Deep tunnelling of CD₃ in 2-chloro-4-methylthiophene

The CD₃ group of 2-chloro-4-methylthiophene (SMILES Cc1csc(Cl)c1) turns about its C–C bond. In cm⁻¹, on 2π-periodic functions,

H = −2.75 d²/dφ² + V, V = 243(1 − cos 3φ)/2 − 9(1 − cos 6φ)/2.

V was fitted to MP2/def2-TZVP energies along a relaxed scan, and F = 2.75 comes from the reduced moment of inertia; the rounded numbers define H.

The ground state, of energy E₀, has period 2π/3. The lowest level whose state gains a phase exp(2πi/3) over that angle lies higher by δ. Bound δ without subtracting two energies. All claims are about this model, not about experiment.

Bounds on E₀, δ and the integrals M and R are rounded outwards (lower ones down, upper ones up), but the tabulated q± and ψ± to the nearest. Ratios, percentages and bounds on δ come from the printed numbers.

Put θ = 3φ, let ψ be the ground state, and write M = ∫ψ² dθ and R = ∫ψ⁻² dθ over one period. Write the other state as fψ, with f(θ + 2π) = exp(2πi/3)f(θ). Then δ = min 24.75∫ψ²|f′|²/∫ψ²|f|². Over any period f changes by √3|f|, so by Cauchy–Schwarz 3|f|² ≤ R∫ψ²|f′|², and δ ≥ 74.25/(MR). Since 4·9 < 243, V rises all the way from θ = 0 to π, and ψ falls. Now try f = 1 + (exp(2πi/3) − 1)t, with t(θ) = R⁻¹∫₀^θ ψ⁻². It has |f|² = 1 − 3t(1 − t), and ψ²t ≤ θ/R up to π, so ∫ψ²|f|² ≥ M − 3π²/R and δ ≤ 74.25/(MR − 3π²).

A rough E₀ is enough. With c = cos θ, exp(1.34c) has local energy 68.0589 − 88.335c + 53.4411c² ≥ 31.5, which is Barta's lower bound. The state cos^6(θ/2) has ⟨c⟩ = 6/7 and energy 24.75·6²/44 + 243/14 − 9·13/(7·8) ≈ 20.25 + 17.36 − 2.09. So 31.5 ≤ E₀ ≤ 35.6.

Start at the barrier top with ψ = 1, ψ′ = 0, and follow ψ″ = qψ, q = (V − E₀)/24.75, into the well. By Sturm's comparison a larger q makes ψ larger. On 6 steps of 30°, use q₊ = (max V − 31.5)/24.75 or q₋ = (min V − 35.6)/24.75, with values of ψ± at each step's end:

θ | V | q₋ | q₊ | ψ₋ | ψ₊
180° to 150° | 243.0 to 224.5 | 7.631 | 8.545 | 2.24 | 2.42
150° to 120° | 224.5 to 175.5 | 5.653 | 7.797 | 7.93 | 10.2
120° to 90° | 175.5 to 112.5 | 3.107 | 5.818 | 22.9 | 38.7
90° to 60° | 112.5 to 54.0 | 0.7434 | 3.273 | 48.2 | 114
60° to 30° | 54.0 to 14.0 | −0.8716 | 0.9091 | 70.7 | 247
30° to 0° | 14.0 to 0.0 | −1.438 | −0.7059 | held | 376

The first entries are cosh(2.762π/6) and cosh(2.923π/6). ψ₋ is held constant from the step on which it would turn down, since the true ψ keeps rising. Integrating exactly, M ≤ 2∫ψ₊² ≤ 148000 and R ≤ 2∫ψ₋⁻² ≤ 0.732, which already proves δ ≥ 0.000685 cm⁻¹. The table refines the steps, and its starred rows use 34.872 ≤ E₀ ≤ 34.873, from 9 plane waves and a Schur complement.

steps | M | R | δ | upper/lower | time
6 | [10700, 148000] | [0.685, 0.732] | [0.000685, 0.0102] | 15 | 2 ms
20 | [27600, 69700] | [0.688, 0.704] | [0.00151, 0.00392] | 2.6 | 2 ms
100 | [37000, 53000] | [0.6906, 0.6992] | [0.00200, 0.00291] | 1.46 | 8 ms
500 | [39200, 50100] | [0.6911, 0.6986] | [0.00212, 0.00275] | 1.30 | 40 ms
2500 | [39700, 49500] | [0.6912, 0.6985] | [0.00214, 0.00271] | 1.27 | 200 ms
2500* | [41250, 41490] | [0.697101, 0.697159] | [0.002566, 0.002585] | 1.0074 | 200 ms
20000* | [41353, 41385] | [0.6971257, 0.6971344] | [0.0025735, 0.0025783] | 1.0019 | 1.4 s

At 2500 steps the rough E₀ accounts for 97% of ln(upper/lower). In the end E₀ is known to 0.001 cm⁻¹ and δ to 4.8×10⁻⁶, or 0.19% of itself; subtraction would need both levels to 8 digits (uncertified, it gives 0.0025750). Half a tunnelling period of the CD₃ group in 2-chloro-4-methylthiophene is about 6.5×10⁻⁹ s. Mathieu's deep-well formula 148.5·√(2/π)·s^(3/4)·exp(−4√s), with s = 243/24.75 ≈ 9.81818 and the term −9(1 − cos 6φ)/2 ignored, gives 0.00237, or 0.921 times the lower bound.

Gaps and ratios use the printed bounds unless stated. Intermediate decimals and uncertified values are each rounded from full precision. The final bounds are the row with 20000 steps, and the worked staircase is the first row.